The ground-state spin of Fe₈ as a sulfide-bridged trigonal prism with both ends capped

All 8 sites are Fe³⁺ (s = 5/2). H = Σ J Sᵢ·Sⱼ over 15 bonds (model values, cm⁻¹):
J = 300 on 2–5, 3–6, 4–7
J = 250 on 2–3, 2–4, 3–4, 5–6, 5–7, 6–7
J = 200 on 1–2, 1–3, 1–4, 5–8, 6–8, 7–8
Without diagonalizing, which total spin from 0 to 20 has the least energy E(S)? M is the total Sᶻ.

Bounds are rounded outwards (lower ones down, upper ones up). Differences and the percentage come from the printed bounds.

Lieb–Mattis fails on the loop 1–2–3–1, with its 3 antiferromagnetic bonds. A best collinear state turns 3, 4, 5, 8 down and frustrates 1–2, 3–4, 5–8, 6–7, for an energy −22500 + 2×5625 = −11250 and |M| = 0.

S(A) sums the spins on the sites A, and a ⊗ b → c gives the sizes of two spins and of their sum. In a coupled state Sᵢ acts as gᵢS(A) (projection theorem), with g = 1 at first. Joining A to B adds the energy K times the product S(A)·S(B), where K = Σ J gᵢgⱼ over the bonds between them:
  Align S(1,5) to 5: g = 1/2.
  Align S(2,8) to 5: g = 1/2.
  Align S(3,7) to 5: g = 1/2.
  Align S(4,6) to 5: g = 1/2.
  S(3,7) with S(4,6), 5 ⊗ 5 → 0: product (0 − 30 − 30)/2 = −30, K = 2×250×(1/2)×(1/2) + 2×300×(1/2)×(1/2) = 275, energy −8250.
  S(1,5) with S(2,8), 5 ⊗ 5 → 0: product (0 − 30 − 30)/2 = −30, K = 2×200×(1/2)×(1/2) + 300×(1/2)×(1/2) = 175, energy −5250.
So min E ≤ −8250 − 5250 = −13500, with S = 0. A matrix-product state certifies E(0) ≤ −13885. Any sector with a lower bound above that is out.

Split H − 900M into solvable pieces, whose minima add up to a lower bound. M′ is a piece's own M:
  300 S₂·S₅ − 300M′ is least at 5/2 ⊗ 5/2 → 0: 300×(−8.75) − 300×0 = −2625; likewise S₃·S₆ and S₄·S₇
  25 S(2,3,4)² is least at spin 1/2: 25×0.75 = 18.75; likewise S(5,6,7)²
  100 S(1,2,3,4)² − 600M′ is least at spin 2: 100×6 − 600×2 = −600; likewise S(5,6,7,8)²
Bonds in several pieces get their full J: 200 + 50 = 250 on 2–3 (and bonds equivalent by symmetry). The pieces' fields total 600 on 1, 8; 600 + 300 = 900 on 2…7. The field missing on single spins costs at most 2×300×(5/2) = 1500. Subtract the squares' s(s+1) terms, 8312.5. The sum is −3×2625 + 2×18.75 − 2×600 − 1500 − 8312.5 = −18850, so at M = S, E(S) ≥ −18850 + 900S. That reaches −13885 at S ≈ 5.52, and excludes S ≥ 6.

A moment bound minimizes ⟨H⟩ requiring only ⟨O†O⟩ ≥ 0 for spin polynomials O of a given degree (at degree 3, scalars and vectors on connected sites), and that S² acts as S(S+1) in the moments used. Optimality adds two facts about a sector's lowest state: ⟨[H, Sᵢ·Sⱼ×Sₖ]⟩ = 0, and ⟨[O, [H, O]]⟩ ≥ 0 for O = Σ c Sᵢ·Sⱼ. Certified bounds on E(S) (costs are for S = 0), with a dash where one wasn't run:
S | multiplets | degree 1 (6 moments, <0.1 s) ≥ | degree 2 (59, <0.1 s) ≥ | + optimality (59, 0.1 s) ≥ | + degree 3 (305, 1 s) ≥ | trial ≤
0 | 2666 | −15838 | −14087 | −14062 | −13912 | −13885
1 | 7700 | −15762 | −14013 | −13991 | −13845 | −13804
2 | 11,900 | −15609 | −13865 | – | – | –
3 | 14,875 | −15381 | −13641 | – | – | –
4 | 16,429 | −15076 | −13330 | – | – | –
5 | 16,576 | −14676 | −12880 | – | – | –
The spins not listed are already excluded.

Degree 1 removes none; degree 2 removes S = 2 to 5; optimality removes none; degree 3 removes S = 1. E(0) is enclosed to 27 cm⁻¹ (0.19% of 13885). So the ground state has S = 0, as the collinear state suggests. The lowest level of another spin lies between −13865 + 13885 = 20 and −13804 + 13912 = 108 cm⁻¹ higher.

Uncertified, symmetrized ⟨Sᵢ·Sⱼ⟩ at S = 0 in the last relaxation (trial state in brackets), for one bond of each symmetry class: −2.42 (−2.36) on 1–2, −2.69 (−2.72) on 2–3, −7.74 (−7.74) on 2–5.